A bulk donor with Rashba coupling, in an in-plane Zeeman field

In effective atomic units, H = ½p² + 0.4(σ_xp_y − σ_yp_x) − 0.2σ_x − 1/r, with Pauli matrices σ. Enclose E, the lowest level with even parity under x → −x combined with σ_x and odd parity in z, in the 3D continuum.

Bounds are rounded outwards (lower ones down, upper ones up). Gaps and percentages come from the printed numbers.

Without the attraction, H₀ has the lowest band ½p² − √((0.4p_y − 0.2)² + (0.4p_x)²). At its minimum the spin lies along the field, and the energy is E₀ = −0.4²/2 − 0.2 = −0.28. Below, a label (m, spin) stands for its normalized projection on the mirror sector.

Absorbing the coupling into a matrix gauge field costs at most (0.16 + 0.16)/2, so the diamagnetic inequality in z > 0 gives E ≥ −0.125 − 0.16 − 0.2 = −0.485. Giving 0.275p² to the attraction puts its lowest level in this sector, n = 2, at −0.125/0.55. Then the band of H₀ − 0.275p² starts at −0.4²/0.9 − 0.2 = −17/45. Together, E ≥ −0.6051. From above, the trial function r e^(−λr) with nℓ, m, spin = 2p, 0, ↑ has ⟨H⟩ = 0.5λ² − 0.5λ − 0.2, and λ = 0.5 gives E ≤ −0.325.

To prove E ≥ ε, show that H − ε has no negative eigenvalue. For a share t of the kinetic energy, write H − ε = [t(p² + λ²)/2 − 1/r] + W. The bracket is diagonal in the Sturmians, which are Coulomb functions with the common exponent λ and ⟨1/r⟩ = 1. Its entries are tλn − 1, with n = radial nodes + ℓ + 1, so only the first few are negative. If W ≥ 0, then W ≥ WP(PWP)⁻¹PW for any projector P (Aronszajn), and with P on a few Sturmians that leaves a finite matrix. For one function φ, with w = ⟨s, Wφ⟩ on each Sturmian s, the determinant changes sign, so that one negative eigenvalue is lifted, if ⟨φ, Wφ⟩ + Σw²/(tλn − 1) < 0. Sturmians left out of a table have w = 0.

Take t = 0.48, λ = 0.8 and ε = −0.52. Then the band of H₀ − 0.24p² starts at −0.4²/1.04 − 0.2 = −23/65. That is at least ε + tλ²/2 = −0.3664, so W ≥ 0. For the single Sturmian φ with nℓ, m, spin = 2p, 0, ↑,
  Wφ = [0.832/r + 0.2 + 0.4(σ_xp_y − σ_yp_x) − 0.2σ_x]φ.
The table has each operator's element between s and φ at λ = 1. By scaling, w is their sum with the weights 0.2/0.8 = 0.25, 0.4 and −0.2/0.8 = −0.25, plus 0.832 for s = φ.
s (nℓ, m, spin) | overlap | σ_xp_y − σ_yp_x | σ_x | w | tλn − 1 | w²/(tλn − 1)
2p, 0, ↑ | 2 | 0 | 2 | 0.8320 | −0.232 | −2.984
3p, 0, ↑ | −1 | 0 | −1 | 0 | 0.152 | 0
3d, 1, ↓ | 0 | −√2 | 0 | −0.5657 | 0.152 | 2.105
The last column and ⟨φ, Wφ⟩ = 0.8320 add up to −0.047 < 0. That lifts the bracket's only negative entry, so E ≥ −0.52.

Now P takes all Sturmians with n ≤ N. The upper bound is Rayleigh–Ritz's in the same shells, with its own λ, and both are checked in interval arithmetic.
N | functions | λ | t | lower | upper | gap/binding | seconds, given λ
2 | 1 | 0.8 | 0.48 | −0.52 | −0.325 | 1.4 | 0.009
3 | 4 | 0.75 | 0.41 | −0.453 | −0.393 | 0.44 | 0.009
4 | 10 | 0.75 | 0.36 | −0.428 | −0.4103 | 0.13 | 0.009
6 | 35 | 0.75 | 0.34 | −0.41715 | −0.41639 | 0.0056 | 0.01
8 | 84 | 0.75 | 0.339 | −0.416754 | −0.416729 | 1.8e-4 | 0.03
11 | 220 | 0.6 | 0.42 | −0.41674239 | −0.41674227 | 8.8e-7 | 0.1
The binding energy obeys 0.13674227 ≤ E₀ − E ≤ 0.13674239, and relative gaps use its lower end. The earlier lower bounds fall short of the best upper one by 50% (diamagnetic inequality), 138% (shared kinetic energy) and 76% (one-function projection).

Perturbation theory from −1/8 adds −0.2 at first order, and −0.16 (ℓ = 2) at second order. Its total, −0.4850, is below the best lower bound by 50% of the binding energy.

Keeping only the lowest angular momenta, at N = 8 and the same λ, with t searched afresh:
max ℓ | its weight in ψ at N = 11 (uncertified) | lower | upper
1 | 0.5137 | −0.52 | −0.325
2 | 0.3410 | −0.451 | −0.394
3 | 0.1111 | −0.4264 | −0.4113
4 | 0.0273 | −0.4187 | −0.4155
5 | 0.0057 | −0.41705 | −0.41649

The best Ritz function's moments (uncertified), with the first trial's in brackets, are ⟨1/r⟩ ≈ 0.270 (0.250), ⟨r⟩ ≈ 4.62 (5.00), ⟨σ_xp_y − σ_yp_x⟩ ≈ −0.446 (0) and ⟨σ_x⟩ ≈ 0.964 (1.00).

Varying a factor on the coupling:
factor | E₀ | binding at least | at most
0.3 | −0.2072 | 0.12632 | 0.12633
0.7 | −0.2392 | 0.13147 | 0.13148
1 | −0.28 | 0.13674 | 0.13675
1.4 | −0.3568 | 0.14423 | 0.14424

The sector's lowest level of H + gσ_x is concave in g, and its slope is the mean ⟨σ_x⟩. So the chords between lower bounds at ±g and E ≤ −0.41674227 enclose that mean.
g | lower at g | lower at −g | mean ≥ | ≤
0.06 | −0.35945739 | −0.47491147 | 0.954 | 0.970
0.006 | −0.41096512 | −0.42252814 | 0.9628 | 0.9644
0.0006 | −0.41616428 | −0.41732060 | 0.96331 | 0.96389